Building the Kantorovich potential of five electrons on 6 sites of a simple cubic lattice

A finite lattice model has five electrons, at most two per site. The sites are A (0,0,0), B (1,0,0), C (2,0,0), D (0,0,1), E (1,0,1), F (1,1,1). The screened pair energy 100 exp(−r/5)/r is rounded to w = 82, 53, 41, 34, 29 at squared distances r² = 1, 2, 3, 4, 5. A pair on one site has w = 250. The mean occupations are ρ = A 1.9, B 0.5, C 1.8, D 0.3, E 0.3, F 0.2. A plan is a mixture of configurations (lists of occupied sites) with these means, and V is the least mean repulsion of any plan. No quantum state with these occupations has less.

The pair energies are
    A   B   C   D   E   F
A 250  82  34  82  53  41
B     250  82  53  82  53
C         250  29  53  41
D             250  82  53
E                 250  82
F                     250

Given any potential u on the sites, call a configuration's repulsion minus its sum of u its net energy. If c is the lowest of the 126 net energies, averaging gives V ≥ c + Σ u_i ρ_i. Start from the Fermi–Amaldi potential, 4/5 of Σ_j w_ij ρ_j, rounded: u = A 501, B 384, C 471, D 276, E 282, F 215. The lowest is AACCE, with c = 848 − 501 − 501 − 471 − 471 − 282 = −1378, so V ≥ −1378 + 2202.1 = 824.1.

If every lowest configuration has at most k electrons in a set S, but ρ(S) > k, raising u on S by δ gains δ(ρ(S) − k), until a fuller configuration ties. Each step scans many sets for an S with a large gain. It lists the configurations that are lowest, then one that ties with them soonest and its present net energy.
1. S = BDF has ρ = 1 but gets none from AACCE. AABCC has 1 there, at 964 − 501 − 501 − 384 − 471 − 471 = −1364, so δ = 14. Now u = (501, 398, 471, 290, 282, 229), c = −1378, V ≥ 838.1.
2. S = ABDEF has ρ = 3.2 but gets 3 from AABCC, AACCE. AABCF has 4 there, at 740 − 501 − 501 − 398 − 471 − 229 = −1360, so δ = 18. Now u = (519, 416, 471, 308, 300, 247), c = −1432, V ≥ 841.7.
3. S = D has ρ = 0.3 but gets none from AABCC, AABCF, AACCE. AACCD has 1 there, at 858 − 519 − 519 − 471 − 471 − 308 = −1430, so δ = 2. Now u = (519, 416, 471, 310, 300, 247), c = −1432, V ≥ 842.3.
4. S = BDE has ρ = 1.1 but gets 1 from AABCC, AABCF, AACCD, AACCE. ABCCD has 2 there, at 757 − 519 − 416 − 471 − 471 − 310 = −1430, so δ = 2. Now u = (519, 418, 471, 312, 302, 247), c = −1434, V ≥ 842.5.

The lowest configurations can now be mixed into ρ, and such a plan attains the bound:
probability | configuration | repulsion | sum of u
0.3 | AACCE | 250 + 34 + 34 + 53 + 34 + 34 + 53 + 250 + 53 + 53 = 848 | 2282
0.2 | AABCC | 250 + 82 + 34 + 34 + 82 + 34 + 34 + 82 + 82 + 250 = 964 | 2398
0.2 | AABCF | 250 + 82 + 34 + 41 + 82 + 34 + 41 + 82 + 53 + 41 = 740 | 2174
0.2 | AACCD | 250 + 34 + 34 + 82 + 34 + 34 + 82 + 250 + 29 + 29 = 858 | 2292
0.1 | ABCCD | 82 + 34 + 34 + 82 + 82 + 82 + 53 + 250 + 29 + 29 = 757 | 2191
Hence V = 0.3·848 + 0.2·964 + 0.2·740 + 0.2·858 + 0.1·757 = 842.5, which is 533.08 below the mean field, ½Σ_ij w_ij ρ_i ρ_j = 1375.58. Relative to that 533.08, the gap was 3.5% initially, 0.83% after step 1, 0.15% after step 2 and 0.038% after step 3.

An error in the potential leaves the bound valid, at this price:
change | a lowest configuration | change in c | change in Σ u_i ρ_i | loss
u_A + 5 | AABCC | −10 | 9.5 | 0.5
u_A − 5 | ABCCD | 5 | −9.5 | 4.5
u_C + 5 | AABCC | −10 | 9 | 1
u_C − 5 | AABCF | 5 | −9 | 4
u_B + 5 | AABCC | −5 | 2.5 | 2.5
u_B − 5 | AACCD | 0 | −2.5 | 2.5
u_D + 5 | AACCD | −5 | 1.5 | 3.5
u_D − 5 | AABCC | 0 | −1.5 | 1.5